The zero-point energy of springs on a star with four arms

Each site has a position x and a momentum p = −i∂/∂x. Enclose the lowest eigenvalue E₀ of
  (a) 2H = Σ pᵢ² + 3x₁² + 3x₂² + 3x₃² + 4x₄² + 2x₅² + (x₁ − x₂)² + (x₁ − x₃)² + (x₁ − x₄)² + 4(x₁ − x₅)²
  (b) 2H = Σ pᵢ² + x₁² + x₂² + x₃² + x₄² + x₅² + 3(x₁ − x₂)² + 3(x₁ − x₃)² + 3(x₁ − x₄)² + 3(x₁ − x₅)²
  (c) 2H = Σ pᵢ² + 4x₁² + 4x₂² + 4x₃² + 2x₄² + 2x₅² + (x₁ − x₂)² + (x₁ − x₃)² + 4(x₁ − x₄)² + 4(x₁ − x₅)²

Bounds are rounded outwards (lower ones down, upper ones up), and the rounded matrix W has its diagonal lowered where the proof needs it. Percentages come from the rounded numbers as printed.

(a) The potential is xᵀKx/2, with K = [[10, −1, −1, −1, −4], [−1, 4, 0, 0, 0], [−1, 0, 4, 0, 0], [−1, 0, 0, 5, 0], [−4, 0, 0, 0, 6]]. Dropping the springs gives E₀ ≥ 1 + √2/2 + 3√3/2 ≥ 4.3051, and a product of Gaussians gives E₀ ≤ ½Σ√Kᵢᵢ = 2 + √5/2 + √6/2 + √10/2 ≤ 5.9240. The exact answer is ½ tr √K, so let W be a rounded, symmetric √K. With A = ∇ + Wx and R = K − W², 2H = A†·A + ΣWᵢᵢ + xᵀRx. If R is diagonally dominant then R ⪰ 0, and ½ tr W is a lower bound. The energy of the state exp(−xᵀWx/2) exceeds that by ¼ tr(RW⁻¹), which is at most (tr R)/(4w) if W ⪰ w > 0.

Take W = [[2.9, −0.2, −0.2, −0.2, −0.7], [−0.2, 1.9, 0, 0, 0], [−0.2, 0, 1.9, 0, 0], [−0.2, 0, 0, 2.1, 0], [−0.7, 0, 0, 0, 2.1]].
Then R = [[0.98, −0.04, −0.04, 0, −0.5], [−0.04, 0.35, −0.04, −0.04, −0.14], [−0.04, −0.04, 0.35, −0.04, −0.14], [0, −0.04, −0.04, 0.55, −0.14], [−0.5, −0.14, −0.14, −0.14, 1.1]], whose diagonal dominates by 0.4, 0.09, 0.09, 0.33, 0.18. So E₀ ≥ 5.45. Gershgorin's discs give w = 1.4, and E₀ ≤ 5.45 + 3.33/(4·1.4) = 677/112 ≤ 6.0447, which does not improve on the earlier upper bound.

Take W = [[3, −0.2, −0.2, −0.2, −0.75], [−0.2, 1.9, 0, 0, −0.05], [−0.2, 0, 1.9, 0, −0.05], [−0.2, 0, 0, 2.15, −0.05], [−0.75, −0.05, −0.05, −0.05, 2.25]].
Then R = [[0.3175, −0.0575, −0.0575, −0.0075, −0.0925], [−0.0575, 0.3475, −0.0425, −0.0425, 0.0575], [−0.0575, −0.0425, 0.3475, −0.0425, 0.0575], [−0.0075, −0.0425, −0.0425, 0.335, 0.07], [−0.0925, 0.0575, 0.0575, 0.07, 0.3675]], whose diagonal dominates by 0.1025, 0.1475, 0.1475, 0.1725, 0.09. So E₀ ≥ 5.6. Gershgorin's discs give w = 1.35, and E₀ ≤ 5.6 + 1.715/(4·1.35) = 6391/1080 ≤ 5.9176.

Hence 5.6 ≤ E₀ ≤ 5.9176, a gap of 20% of the upper bound on what the springs add (5.9176 − 4.3051 = 1.6125). Numerically (uncertified) E₀ ≈ 5.7954, so the lower bound has 62% of the slack.

(b) Now K = [[13, −3, −3, −3, −3], [−3, 4, 0, 0, 0], [−3, 0, 4, 0, 0], [−3, 0, 0, 4, 0], [−3, 0, 0, 0, 4]]. Without springs, E₀ ≥ 5/2 = 2.5, and a product of Gaussians gives E₀ ≤ ½Σ√Kᵢᵢ = 4 + √13/2 ≤ 5.8028.

Keeping only the diagonal and the bonds, take W = [[3.3, −0.6, −0.6, −0.6, −0.6], [−0.6, 1.5, 0, 0, 0], [−0.6, 0, 1.5, 0, 0], [−0.6, 0, 0, 1.5, 0], [−0.6, 0, 0, 0, 1.5]].
Then R = [[0.67, −0.12, −0.12, −0.12, −0.12], [−0.12, 1.39, −0.36, −0.36, −0.36], [−0.12, −0.36, 1.39, −0.36, −0.36], [−0.12, −0.36, −0.36, 1.39, −0.36], [−0.12, −0.36, −0.36, −0.36, 1.39]], whose diagonal dominates by 0.19, 0.19, 0.19, 0.19, 0.19. So E₀ ≥ 4.65. Gershgorin's discs give w = 0.9, and E₀ ≤ 4.65 + 6.23/(4·0.9) = 2297/360 ≤ 6.3806, which does not improve on the earlier upper bound.

Take W = [[3.4, −0.6, −0.6, −0.6, −0.6], [−0.6, 1.9, −0.1, −0.1, −0.1], [−0.6, −0.1, 1.9, −0.1, −0.1], [−0.6, −0.1, −0.1, 1.9, −0.1], [−0.6, −0.1, −0.1, −0.1, 1.9]].
Then R = [[0, 0, 0, 0, 0], [0, 0, 0, 0, 0], [0, 0, 0, 0, 0], [0, 0, 0, 0, 0], [0, 0, 0, 0, 0]], whose diagonal dominates by 0, 0, 0, 0, 0. So E₀ ≥ 5.5. Gershgorin's discs give w = 1, and E₀ ≤ 5.5 + 0/(4·1) = 5.5. The bounds meet, so E₀ = 11/2 = 5.5.

(c) Now K = [[14, −1, −1, −4, −4], [−1, 5, 0, 0, 0], [−1, 0, 5, 0, 0], [−4, 0, 0, 6, 0], [−4, 0, 0, 0, 6]]. Without springs, E₀ ≥ 3 + √2 ≥ 4.4142, and a product of Gaussians gives E₀ ≤ ½Σ√Kᵢᵢ = √5 + √6 + √14/2 ≤ 6.5564.

Keeping only the diagonal and the bonds, take W = [[3.5, −0.2, −0.2, −0.7, −0.7], [−0.2, 2.1, 0, 0, 0], [−0.2, 0, 2.1, 0, 0], [−0.7, 0, 0, 2.1, 0], [−0.7, 0, 0, 0, 2.1]].
Then R = [[0.69, 0.12, 0.12, −0.08, −0.08], [0.12, 0.55, −0.04, −0.14, −0.14], [0.12, −0.04, 0.55, −0.14, −0.14], [−0.08, −0.14, −0.14, 1.1, −0.49], [−0.08, −0.14, −0.14, −0.49, 1.1]], whose diagonal dominates by 0.29, 0.11, 0.11, 0.25, 0.25. So E₀ ≥ 5.95. Gershgorin's discs give w = 1.4, and E₀ ≤ 5.95 + 3.99/(4·1.4) = 6.6625, which does not improve on the earlier upper bound.

Take W = [[3.55, −0.2, −0.2, −0.7, −0.7], [−0.2, 2.15, 0, −0.05, −0.05], [−0.2, 0, 2.15, −0.05, −0.05], [−0.7, −0.05, −0.05, 2.3, −0.1], [−0.7, −0.05, −0.05, −0.1, 2.3]].
Then R = [[0.3375, 0.07, 0.07, 0.005, 0.005], [0.07, 0.3325, −0.045, 0.0775, 0.0775], [0.07, −0.045, 0.3325, 0.0775, 0.0775], [0.005, 0.0775, 0.0775, 0.205, −0.035], [0.005, 0.0775, 0.0775, −0.035, 0.205]], whose diagonal dominates by 0.1875, 0.0625, 0.0625, 0.01, 0.01. So E₀ ≥ 6.225. Gershgorin's discs give w = 1.4, and E₀ ≤ 6.225 + 1.4125/(4·1.4) ≤ 6.4773.

Hence 6.225 ≤ E₀ ≤ 6.4773, a gap of 12% of the upper bound on what the springs add (6.4773 − 4.4142 = 2.0631). Numerically E₀ ≈ 6.3806, so the lower bound has 62% of the slack.